Tsirelson's bound for a Bell operator with 6 + 4 observables

Hermitian operators Aᵢ on one system and Bⱼ on another all square to 1. Let E₀ be the least mean of H over all such operators and all states. Does the bound for numbers ±1 still hold?
  (a) H = A₁(B₁ + 2B₂ + 3B₄) + A₂(2B₁ + 2B₃) + A₃(2B₁ + 3B₄) + A₄(2B₂ + 2B₃) + A₅(B₂ + 2B₃ − 3B₄) + A₆(B₂ − 2B₃ − 2B₄)
  (b) H = A₁(B₁ + B₂ + B₄) + A₂(2B₁ − B₃) + A₃(2B₁ + B₄) + A₄(B₂ + 2B₃) + A₅(B₂ − B₃ + B₄) + A₆(B₂ − B₃ − 2B₄)
  (c) H = A₁(2B₁ + 2B₂ + B₄) + A₂(B₁ − B₃) + A₃(B₁ + 2B₄) + A₄(2B₂ + 2B₃) + A₅(2B₂ + B₃ − B₄) + A₆(2B₂ + 2B₃ − B₄)

Bounds are rounded outwards (lower ones down, upper ones up). Percentages come from the rounded numbers as printed.

(a) Write H = Σ AᵢCᵢ. With numbers ±1, the best A's give −Σ|Cᵢ|, and B₁ = 1 loses nothing. The signs of the B's give Σ|Cᵢ| = 22 for ++++, 16 for +++−, 16 for ++−+, 8 for ++−−, 18 for +−++, 14 for +−+−, 18 for +−−+, 12 for +−−−. So classically H ≥ −22.

For operators, with braces for anticommutators,
  C₁² = 14 + 2{B₁, B₂} + 3{B₁, B₄} + 6{B₂, B₄}
  C₂² = 8 + 4{B₁, B₃}
  C₃² = 13 + 6{B₁, B₄}
  C₄² = 8 + 4{B₂, B₃}
  C₅² = 14 + 2{B₂, B₃} − 3{B₂, B₄} − 6{B₃, B₄}
  C₆² = 9 − 2{B₂, B₃} − 2{B₂, B₄} + 4{B₃, B₄}
Weights are chosen roughly in proportion to 1/√⟨Cᵢ²⟩ at a numerical minimum of ⟨H⟩. The anticommutators cancel or fit into squares: W = 3C₁² + 4C₂² + 3C₃² + 4C₄² + 5C₅² + 6C₆² = 269 + 6{B₁, B₂} + 16{B₁, B₃} + 27{B₁, B₄} + 14{B₂, B₃} − 9{B₂, B₄} − 6{B₃, B₄} = 369 − [(3/7)(−9B₁ + 3B₂ + 2B₃ + 7B₄)² + (1/161)(23B₁ + 39B₂ − 58B₃)² + (2/713)(31B₂ − 29B₃)² + (1/31)B₃²] ≤ 369. As ⟨AᵢCᵢ⟩² ≤ ⟨Cᵢ²⟩, Cauchy–Schwarz gives ⟨H⟩² ≤ (1/3 + 1/4 + 1/3 + 1/4 + 1/5 + 1/6)·369 = 2829/5, and E₀ ≥ −23.7866.

In a singlet, spin components along unit vectors a and b have the mean product −a·b, so an Aᵢ along Cᵢ gives minus its length. With Pauli matrices Z and X, take B₁ = Z, B₂ = (4/5)Z + (3/5)X, B₃ = (4/5)Z + (3/5)X, B₄ = (4/5)Z − (3/5)X. Then
  C₁ = 5Z − (3/5)X, of length √634/5
  C₂ = (18/5)Z + (6/5)X, of length 6√10/5
  C₃ = (22/5)Z − (9/5)X, of length √565/5
  C₄ = (16/5)Z + (12/5)X, of length 4
  C₅ = (18/5)X, of length 18/5
  C₆ = −(12/5)Z + (3/5)X, of length 3√17/5
and ⟨H⟩ ≤ −23.6584, which breaks the classical bound.

Hence −23.7866 ≤ E₀ ≤ −23.6584, a gap of 7.7% of the trial state's violation of the classical bound (23.6584 − 22 = 1.6584).

(b) The signs of the B's give Σ|Cᵢ| = 13 for ++++, 9 for +++−, 13 for ++−+, 11 for ++−−, 11 for +−++, 7 for +−+−, 13 for +−−+, 11 for +−−−. So classically H ≥ −13.

For operators,
  C₁² = 3 + {B₁, B₂} + {B₁, B₄} + {B₂, B₄}
  C₂² = 5 − 2{B₁, B₃}
  C₃² = 5 + 2{B₁, B₄}
  C₄² = 5 + 2{B₂, B₃}
  C₅² = 3 − {B₂, B₃} + {B₂, B₄} − {B₃, B₄}
  C₆² = 6 − {B₂, B₃} − 2{B₂, B₄} + 2{B₃, B₄}
Then W = 3C₁² + 3C₂² + 3C₃² + 4C₄² + 3C₅² + 4C₆² = 92 + 3{B₁, B₂} − 6{B₁, B₃} + 9{B₁, B₄} + {B₂, B₃} − 2{B₂, B₄} + 5{B₃, B₄} = 116 − [(−3B₁ + B₂ − B₃ + 2B₄)² + 3(B₁ + B₃ − B₄)²] ≤ 116. So ⟨H⟩² ≤ (1/3 + 1/3 + 1/3 + 1/4 + 1/3 + 1/4)·116 = 638/3, and E₀ ≥ −14.5831.

Take B₁ = Z, B₂ = Z, B₃ = −(3/5)Z − (4/5)X, B₄ = (4/5)Z − (3/5)X. Then
  C₁ = (14/5)Z − (3/5)X, of length √205/5
  C₂ = (13/5)Z + (4/5)X, of length √185/5
  C₃ = (14/5)Z − (3/5)X, of length √205/5
  C₄ = −(1/5)Z − (8/5)X, of length √65/5
  C₅ = (12/5)Z + (1/5)X, of length √145/5
  C₆ = 2X, of length 2
and ⟨H⟩ ≤ −14.4681, which breaks the classical bound.

Hence −14.5831 ≤ E₀ ≤ −14.4681, a gap of 7.8% of the trial state's violation of the classical bound (14.4681 − 13 = 1.4681).

(c) The signs of the B's give Σ|Cᵢ| = 17 for ++++, 17 for +++−, 11 for ++−+, 9 for ++−−, 7 for +−++, 3 for +−+−, 19 for +−−+, 13 for +−−−. So classically H ≥ −19.

For operators,
  C₁² = 9 + 4{B₁, B₂} + 2{B₁, B₄} + 2{B₂, B₄}
  C₂² = 2 − {B₁, B₃}
  C₃² = 5 + 2{B₁, B₄}
  C₄² = 8 + 4{B₂, B₃}
  C₅² = 6 + 2{B₂, B₃} − 2{B₂, B₄} − {B₃, B₄}
  C₆² = 9 + 4{B₂, B₃} − 2{B₂, B₄} − 2{B₃, B₄}
Then W = 3C₁² + 6C₂² + 3C₃² + 2C₄² + 3C₅² + 2C₆² = 106 + 12{B₁, B₂} − 6{B₁, B₃} + 12{B₁, B₄} + 22{B₂, B₃} − 4{B₂, B₄} − 7{B₃, B₄} = 188 − [3(2B₁ − 2B₂ + B₃ − 2B₄)² + (2/5)(5B₂ − 8B₃ − 4B₄)² + (1/10)(2B₃ + B₄)² + (1/2)B₄²] ≤ 188. So ⟨H⟩² ≤ (1/3 + 1/6 + 1/3 + 1/2 + 1/3 + 1/2)·188 = 1222/3, and E₀ ≥ −20.1826.

Take B₁ = Z, B₂ = X, B₃ = −(5/13)Z + (12/13)X, B₄ = (4/5)Z − (3/5)X. Then
  C₁ = (14/5)Z + (7/5)X, of length 7√5/5
  C₂ = (18/13)Z − (12/13)X, of length 6√13/13
  C₃ = (13/5)Z − (6/5)X, of length √205/5
  C₄ = −(10/13)Z + (50/13)X, of length 10√26/13
  C₅ = −(77/65)Z + (229/65)X, of length √58370/65
  C₆ = −(102/65)Z + (289/65)X, of length 17√13/13
and ⟨H⟩ ≤ −20.0123, which breaks the classical bound.

Hence −20.1826 ≤ E₀ ≤ −20.0123, a gap of 17% of the trial state's violation of the classical bound (20.0123 − 19 = 1.0123).